Weighted clusters for the spin-1/2 Heisenberg model on a modulated square lattice, J = (0.5, 1, 1, 0.6)

Spins 1/2 sit on an infinite square lattice with a periodic pattern of couplings. Its 2D cell has four sites (A1, A2, B1, B2), and B1(−1,0) is B1 shifted by (−1,0) cells. Each cell's eight bonds form four symmetry classes:
class 1, J₁ = 0.5: A1–A2 (making dimers)
class 2, J₂ = 1: A1–B1, A1–B1(−1,0), A2–B2, A2–B2(−1,0) (making chains)
class 3, J₃ = 1: A1–B2(0,1), A2–B1(−1,−1) (making dimers)
class 4, J₄ = 0.6: B1–B2 (making dimers)
H = Σ J Sᵢ·Sⱼ counts each bond once, with ħ = 1. Bound the ground-state energy per site, e.

Bounds are rounded outwards (lower ones down, upper ones up). Unless stated otherwise, gaps and percentages come from the printed numbers.

Let c₁, c₂, c₃, c₄ be the means of ⟨S·S⟩ over each class. Then e = 0.125 c₁ + c₂ + 0.5 c₃ + 0.15 c₄. Adding angular momenta shows 2c₂ + c₃ ≥ −5/4 on a three-arm star (A1, B1, B1(−1,0), B2(0,1)), c₁ + 2c₂ + c₃ ≥ −3/2 on a four-arm star (A1, A2, B1, B1(−1,0), B2(0,1)) and 2c₂ + c₃ + c₄ ≥ −3/2 on a four-arm star (B1, A1, B2, A1(1,0), A2(1,1)). Multiplying by 0.225, 0.125 and 0.15 and summing gives e ≥ −0.6938.

Any state bounds e from above. These repeat a unit along the given cell vectors, perhaps with commuting or disjoint gates on top, so that interval arithmetic can evaluate them on the infinite lattice.
optimized unit | repeated by | e ≤
eight unentangled spins | (1,2) (1,0) | −0.4437
eight spins with 16 commuting gates exp(−iθSᶻSᶻ), one a bond, in local axes | (1,2) (1,0) | −0.5758
two 12-site clusters | (2,2) (1,−2) | −0.5749
one 16-site cluster joined by four 4-site gates | (2,0) (1,2) | −0.5994

For Anderson's cluster bound, spread one cell's total couplings, 0.5 for c₁, 4 for c₂, 2 for c₃ and 0.6 for c₄, over the matching terms in a cluster, to make an operator W. Averaged over its symmetry copies, ⟨W⟩ = 4e in the ground state, so e ≥ λ/4 for its lowest eigenvalue λ. The weights can be tuned, and other terms added with weights that cancel over equivalent places, since neither changes that average. These are six of 50 clusters tried with tuned weights, each the best trade-off of bound and simplicity in its size range, except IV, picked as a weaker contrast:
I, a class-2 bond with five of its six neighbours: A1, B1, A2, B2, A2(1,1), B2(0,1), A1(1,0)
II, a class-2 bond with its six neighbours and one further site: A1, B1, A2, B2, A2(1,1), B2(0,1), A1(1,0), B1(−1,0), A2(0,1)
III, A1 with its four neighbours and six further sites: A1, A2, B2(0,1), B1, B1(−1,0), A2(0,1), A2(1,1), B2, B2(−1,0), A1(1,0), A1(−1,0)
IV, a class-4 bond with its six neighbours and four further sites: B1, B2, A1(0,−1), A2(1,1), A1, A2, A1(1,0), A2(1,0), B1(0,−1), B2(0,1), B1(−1,−1), B2(1,1)
V, A1 with its four neighbours and eight further sites: A1, A2, B2(0,1), B1(−1,−1), B1(0,1), B1, B1(−1,0), A2(0,1), A2(1,1), B2, B2(−1,0), A1(1,0), A1(−1,0)
VI, a class-1 bond with its six neighbours and eight further sites: A1, A2, B2(0,1), B1(−1,−1), B1, B2, B1(−1,0), B2(−1,0), A1(0,−1), A2(0,1), A1(−1,−1), A2(1,1), A1(1,0), A1(−1,0), A2(1,0), A2(−1,0)

The table has certified lower bounds on e, with the number of free weights in brackets. The gap is from a row's best bound to the best trial state's energy, relative to that energy's magnitude, 0.5994.
cluster | sites | bonds by class | equal weights | tuned weights | added pair terms | added four-site terms | gap | seconds
I | 7 | 1+4+2+1 | −0.7636 | −0.6945 (4) | −0.6920 (7) | −0.6919 (13) | 15% | <0.1
II | 9 | 1+6+3+1 | −0.7190 | −0.6643 (7) | −0.6570 (17) | −0.6565 (88) | 9.5% | 2
III | 11 | 1+8+3+2 | −0.6755 | −0.6485 (4) | −0.6381 (10) | −0.6377 (41) | 6.4% | 1
IV | 12 | 2+8+6+1 | −0.7043 | −0.6707 (2) | none free | none free | 12% | 0.5
V | 13 | 1+8+4+3 | −0.6533 | −0.6402 (6) | −0.6297 (19) | not run | 5.1% | 2
VI | 16 | 3+12+6+2 | −0.6700 | −0.6379 (4) | −0.6322 (9) | not run | 5.5% | 20
On V, tuned weights close 24% of the gap from −0.6533 and added pair terms 19%. The 11 sites of III beat the 12 of IV by 0.033.

Number the sites of V from 1 to 13. Each row's terms share its weight evenly.
for | terms | equal weight | mean in a ground state of that W | tuned weight
c₁ | 1–2 | 0.5 | −0.269 | 0.5
c₂ | 1–6, 1–7 | 1 | −0.317 | 2.1
c₂ | 2–10, 2–11 | 1 | −0.390 | 0.4
c₂ | 3–8, 3–9 | 1 | −0.405 | 0.7
c₂ | 6–12, 7–13 | 1 | −0.465 | 0.8
c₃ | 1–3 | 0.5 | −0.350 | 1
c₃ | 2–4 | 0.5 | −0.401 | 0.2
c₃ | 6–9, 7–8 | 1 | −0.388 | 0.8
c₄ | 3–5 | 0.2 | −0.241 | 0.2
c₄ | 6–10, 7–11 | 0.4 | −0.226 | 0.4
Equal weights let c₂ be −0.465 on 6–12 but −0.317 on the equivalent 1–6. Tuning gives these two terms the weights 0.40 and 1.1, and both means become −0.377 in a mixture of the tuned W's lowest states. For total Sᶻ = 1/2, 3/2, 5/2, 7/2, 9/2, W's lowest levels are −2.5607, −2.5607, −2.5607, −2.1022, −1.4706, and no other sector goes below the least of them. With these rounded weights, interval Cholesky factorization proves W ≥ −2.5608, so e ≥ −0.6402.

That optimum still tells apart operators that the lattice makes equivalent. Added terms equalize the sets (a), (b) and (c) in turn, each the best of up to four tried, using five of the 13 further free weights.
set | added terms | mean just before its turn | weight
(a) | S·S on 1–10, 1–11 | 0.179 | −0.492
(a) | S·S on 2–6, 2–7 | 0.183 | −0.049
(a) | S·S on 5–8, 5–9 | 0.214 | 0.267
(a) | S·S on 10–12, 11–13 | 0.232 | 0.274
(b) | S·S on 1–12, 1–13 | 0.187 | −0.237
(b) | S·S on 8–9 | 0.227 | 0.237
(c) | S·S on 1–5 | 0.165 | −0.225
(c) | S·S on 8–11, 9–10 | 0.196 | 0.225
The ten earlier weights are now 0.5, 2.208, 0.274, 0.836, 0.682, 1.197, 0.173, 0.63, 0.242, 0.358. With this rounding, W ≥ −2.5256, so e ≥ −0.6314, a gain of 0.0088. With unrounded weights, the three steps bring 58%, 32% and 11% of the gain (101% in all, owing to rounding). The table's −0.6297 comes from a separate certificate, with all 19 free weights tuned to seven decimals.

The best lower bound is the table's entry for V with added pair terms, whose certificate isn't printed. So −0.6297 ≤ e ≤ −0.5994, which is 0.1557 to 0.1860 below the unentangled state's −0.4437. Quantum Monte Carlo on 896 sites at temperature 1/40 gives an uncertified −0.6072 ± 0.0001, 74% of the way from the lower bound to the upper.
uncertified mean | optimum of cluster V | best trial state | difference × coefficient in e
c₁ | −0.2405 | −0.2197 | 0.0026
c₂ | −0.3688 | −0.3484 | 0.0204
c₃ | −0.3907 | −0.3782 | 0.0063
c₄ | −0.2362 | −0.2295 | 0.0010
The last column adds up to 0.0303, which is cluster V's gap.

Retuning cluster V, without added terms, at other values of J₁ gives these bounds, beside its uncertified means:
J₁ | e ≥ | c₁ | c₂ | c₃ | c₄
−0.1 | −0.6134 | −0.09 | −0.38 | −0.41 | −0.20
0.1 | −0.6200 | −0.16 | −0.38 | −0.41 | −0.22
0.3 | −0.6291 | −0.20 | −0.38 | −0.40 | −0.23
0.7 | −0.6531 | −0.27 | −0.37 | −0.38 | −0.26
0.9 | −0.6676 | −0.30 | −0.37 | −0.38 | −0.28
1.3 | −0.7009 | −0.36 | −0.36 | −0.36 | −0.32
Used as a trial state at another J₁, the original ground state has energy e + (0.25 c₁)(J₁ − 0.5), which can't be below that row's bound. Since e ≤ −0.5994, J₁ = 1.3 gives c₁ ≥ (−0.7009 + 0.5994)/0.2 ≥ −0.508 and J₁ = −0.1 gives c₁ ≤ (−0.6134 + 0.5994)/(−0.15) ≤ 0.094.